A biaxial molecular magnet of spin 9/2 in a tilted field: bounds from sums of squares

A giant spin has the anisotropy D S_z² + E′(S_x² − S_y²), with D = −1 and E′ = 0.2, so that z is its easy axis and x its hard one. The Zeeman field is (25, 0, 1). On the 10 states of S = 9/2, with [S_x, S_y] = iS_z,
H = 0.2 S_x² − 0.2 S_y² − S_z² − 25 S_x − S_z.
Bound the lowest eigenvalue E.

Bounds are rounded outwards (lower ones down, upper ones up). Gaps and percentages come from the printed numbers, unless stated otherwise.

A coherent state along the unit vector n has ⟨S_x²⟩ = 18 n_x² + 2.25, so ⟨H⟩ = 3.6 n_x² − 3.6 n_y² − 18 n_z² − 112.5 n_x − 4.5 n_z − 2.25. At n = (√0.995775, 0, 0.065), E ≤ −111.295. At the unrounded minimum the curvatures of ⟨H⟩/S are 15.49 and 21.85, so harmonic fluctuations would lower its −111.2959 by (√21.85 − √15.49)²/4, to −111.4323 (uncertified). With m the projection on the unrounded best n, the states m = 7/2 and 5/2 lie 18.7 and 38.9 above m = 9/2, and |⟨9/2|H|5/2⟩| ≈ 2.38. Mixing m ≥ 5/2 gives E ≤ −111.4414 and m ≥ 1/2 gives E ≤ −111.4423.

Berezin–Lieb. H is an integral over coherent-state projectors, which resolve the identity, of a function found by S_x → 5.5 n_x and S_x² → 5.5·6 n_x² − 2.75. So E is at least that function's minimum on the sphere. The function is 6.6 n_x² − 6.6 n_y² − 33 n_z² − 137.5 n_x − 5.5 n_z + 2.75. Adding 62.7 (n² − 1) and completing squares, E ≥ 2.75 − 62.7 − 68.75²/69.3 − 2.75²/29.7 ≥ −128.409.

Real squares. Adding 2.32 times the Casimir S_x² + S_y² + S_z² = 24.75 gives H + 57.42 = 2.52 S_x² + 2.12 S_y² + 1.32 S_z² − 25 S_x − S_z. Completing each square, E ≥ −57.42 − 12.5²/2.52 − 0.5²/1.32 ≥ −119.614. Equality would need the sharp values S_x ≈ 4.96, S_y = 0 and S_z ≈ 0.379, against ΔS_y ΔS_z ≥ |⟨S_x⟩|/2 ≈ 2.48.

Complex squares are positive too, and bring in the commutators:
A = 2.595 S_x + 0.207 iS_y − 11.6285, A†A = 6.734025 S_x² + 0.042849 S_y² − 60.351915 S_x − 0.537165 S_z + 135.22201225,
B = 1.395 S_z − 1.743 iS_y − 0.3965, B†B = 3.038049 S_y² + 1.946025 S_z² − 2.431485 S_x − 1.106235 S_z + 0.15721225.
With 2.395 times the Casimir,
H + 59.27625 = 2.595 S_x² + 2.195 S_y² + 1.395 S_z² − 25 S_x − S_z = A†A/2.595 + B†B/1.395 + r S_y² − 11.6285²/2.595 − 0.3965²/1.395,
where r = 2.195 − 0.207²/2.595 − 1.743²/1.395 ≈ 0.00067 > 0. So E ≥ −59.27625 − 11.6285²/2.595 − 0.3965²/1.395 ≥ −111.498.

Diagonalization gives E ≤ −111.442361, which is about 0.146 below the best coherent state's −111.2959. Gaps are shares of that 0.146. The ground state's unrounded moments give ⟨A†A/2.595⟩ ≈ 0.039, ⟨B†B/1.395⟩ ≈ 0.015 and ⟨r S_y²⟩ ≈ 0.0013. The harmonic estimate is too high by 6.9%. The best sums of squares of polynomials of degree d in the spin give these bounds, beside the (uncertified) moments of their dual solutions. Each row has its own certificate, which isn't printed, so d = 1 can beat the rounded squares above.
d | operators | E ≥ | gap | ⟨S_x²⟩ | ⟨S_y²⟩ | ⟨S_z²⟩ | ⟨S_x⟩ | ⟨S_z⟩ | time
1 | 4 | −111.496406 | 37% | 20.08 | 1.79 | 2.88 | 4.48 | 0.28 | 20 ms
2 | 9 | −111.442362 | 0.00068% | 20.13 | 1.91 | 2.72 | 4.48 | 0.29 | 50 ms
exact | – | −111.442362 | – | 20.13 | 1.91 | 2.72 | 4.48 | 0.29 | –

For other spins, with the linear terms multiplied by S/4.5, the energy, that scale and each method's gap are below. The row S = 9/2 uses the figures above, and the others unrounded ones.
S | E ≤ | scale | Berezin–Lieb | real squares | d = 1 | d = 2
2 | −22.698 | 0.0498 | 14345% | 6758% | 101% | ≤0.01%
9/2 | −111.442 | 0.146 | 11621% | 5597% | 37% | 0.00068%
9 | −440.132 | 0.325 | 10664% | 5199% | 17% | ≤0.01%
18 | −1749.162 | 0.685 | 10235% | 5026% | 8.3% | ≤0.01%